Lower bounds from spin-reflection positivity for a 12-site piece of the triangular lattice in the attractive Hubbard model

The sites, with one orbital each, lie on a triangular grid:

 1   2       3
       4   5   6
 7   8       9  10
  11  12

The 16 nearest-neighbour bonds are 1–2, 4–5–6, 7–8, 9–10, 11–12, 2–4, 3–5, 3–6, 4–8, 5–9, 6–9, 6–10, 7–11, 8–11 and 8–12. The Hamiltonian is H = −t Σ hᵢⱼ + U Σ nᵢ↑nᵢ↓, where hᵢⱼ = Σσ (c†ᵢσ cⱼσ + h.c.) hops along a bond. Here t = 1 and U = −3, so energies are in units of t.

E(N) is the lowest energy of this finite lattice model with N electrons. We certify E(12) and its even neighbours.

Bounds are rounded outwards (lower ones down, upper ones up), unless marked ≈. Differences and percentages come from the printed numbers, and errors marked < are rounded up.

Every multiplet of 12 electrons has a state with six of each spin. Its amplitudes form a 924×924 matrix W, indexed by the up and down occupations a and b. H acts as L(W) = TW + WT + D∘W, where T is the one-body operator for six spinless fermions, ∘ multiplies entries and D(a, b) = −3a·b. So D is minus a Gram matrix.

Replacing a Hermitian W by |W| can't raise that term and changes no other, so some lowest state has W₀ ⪰ 0 (Lieb). If W ≻ 0 and L(W) ⪰ eW, then E(12) tr(W₀W) = tr(W₀L(W)) ≥ e tr(W₀W). This matrix form of Barta's bound needs only 924×924 factorizations for 853,776 amplitudes. The one-electron levels are −3.0648, −2.6775, −1.4814, −0.7042, −0.2420, 0, 0.5568, 1, 1.3407, 1.4781, 1.5822 and 2.2121. W = 1 has L(W) = 2T − 18, so the lowest six give e ≈ 2×(−8.1699) − 18 = −34.3398. The best determinant found gives −26.71268 and a converged Lanczos vector −27.78804. Errors below are measured from the latter, as shares of the correlation energy between the two, 1.07536.

The matrix exp(−βT) is a number-projected BCS state, and multiplying its entries by exp(−gD), a Gutzwiller factor, keeps it positive. With tr W² = 1 and δ = 10⁻⁷ added to the diagonal, the largest e and the Rayleigh quotient bracket E(12) (a dash is below −100):

β | g = 0 | g = 0.05 | g = 0.1 | g = 0.2 | g = 0.3
0.3 | [−29.8, −25.0] | [−30.2, −24.5] | [−30.6, −23.9] | [−31.3, −22.7] | [−31.9, −21.7]
0.5 | [−37.6, −26.3] | [−28.9, −26.1] | [−29.3, −25.7] | [−30.1, −24.7] | [−30.9, −23.4]
0.7 | [−87, −26.6] | [−34.4, −26.7] | [−28.57, −26.6] | [−29.4, −25.8] | [−30.2, −24.6]
1.5 | [–, −26.3] | [−67, −26.97] | [−37.7, −27.34] | [−28.9, −27.31] | [−29.3, −26.4]
3 | [–, −25.9] | [−81, −26.7] | [−50, −27.27] | [−37.8, −27.51] | [−35.9, −26.87]
10 | [–, −25.9] | [–, −26.6] | [–, −27.21] | [–, −27.49] | [–, −26.89]

The best lower bound here, at β = 0.7 and g = 0.1, errs by 73%, and the best upper bound, at β = 3 and g = 0.2, by 26%. The latter state's own lower bound is worse than that of W = 1. Lanczos vectors grown from W = 1 needn't be positive, so δ is tuned for their lower bounds.

steps | least eigenvalue of W | δ | E(12) ≥ | error | E(12) ≤ | error
4 | −0.03 | 0.1 | −30.78 | 278% | −25.867 | 179%
8 | −0.01 | 0.1 | −29.13 | 125% | −27.309 | 45%
12 | −0.02 | 0.3 | −31.67 | 361% | −27.694 | 8.7%
16 | −0.008 | 0.1 | −31.76 | 369% | −27.773 | 1.4%
24 | −4×10⁻⁴ | 0.003 | −30.25 | 229% | −27.78792 | 0.011%
32 | −10⁻⁵ | 10⁻⁴ | −28.55 | 71% | −27.78804 | <0.0010%

After 96 Lanczos steps, W's eigenvalues begin 0.848, 0.260, 0.234, 0.189 and 0.151, and 16 of the 924 are below 10⁻⁷. With δ = 10⁻¹⁰ it proves −27.78805 ≤ E(12) ≤ −27.78804, in 12 s. Other sectors go the same way.

N | size of W | free electrons | E(N) ≥ | E(N) ≤ | E(N) − E(N − 2)
6 | 220 | −14.4474 | −18.0088 | −18.0087 | –
8 | 495 | −15.8558 | −21.6354 | −21.6353 | [−3.6267, −3.6265]
10 | 792 | −16.3398 | −24.8886 | −24.8885 | [−3.2533, −3.2531]
12 | 924 | −16.3398 | −27.7881 | −27.7880 | [−2.8996, −2.8994]
14 | 792 | −15.2262 | −29.9754 | −29.9753 | [−2.1874, −2.1872]
16 | 495 | −13.2262 | −31.7109 | −31.7108 | [−1.7356, −1.7354]

So at N = 12 the next pair costs 0.7120 to 0.7124 more than the last, against 1.1136 for free electrons.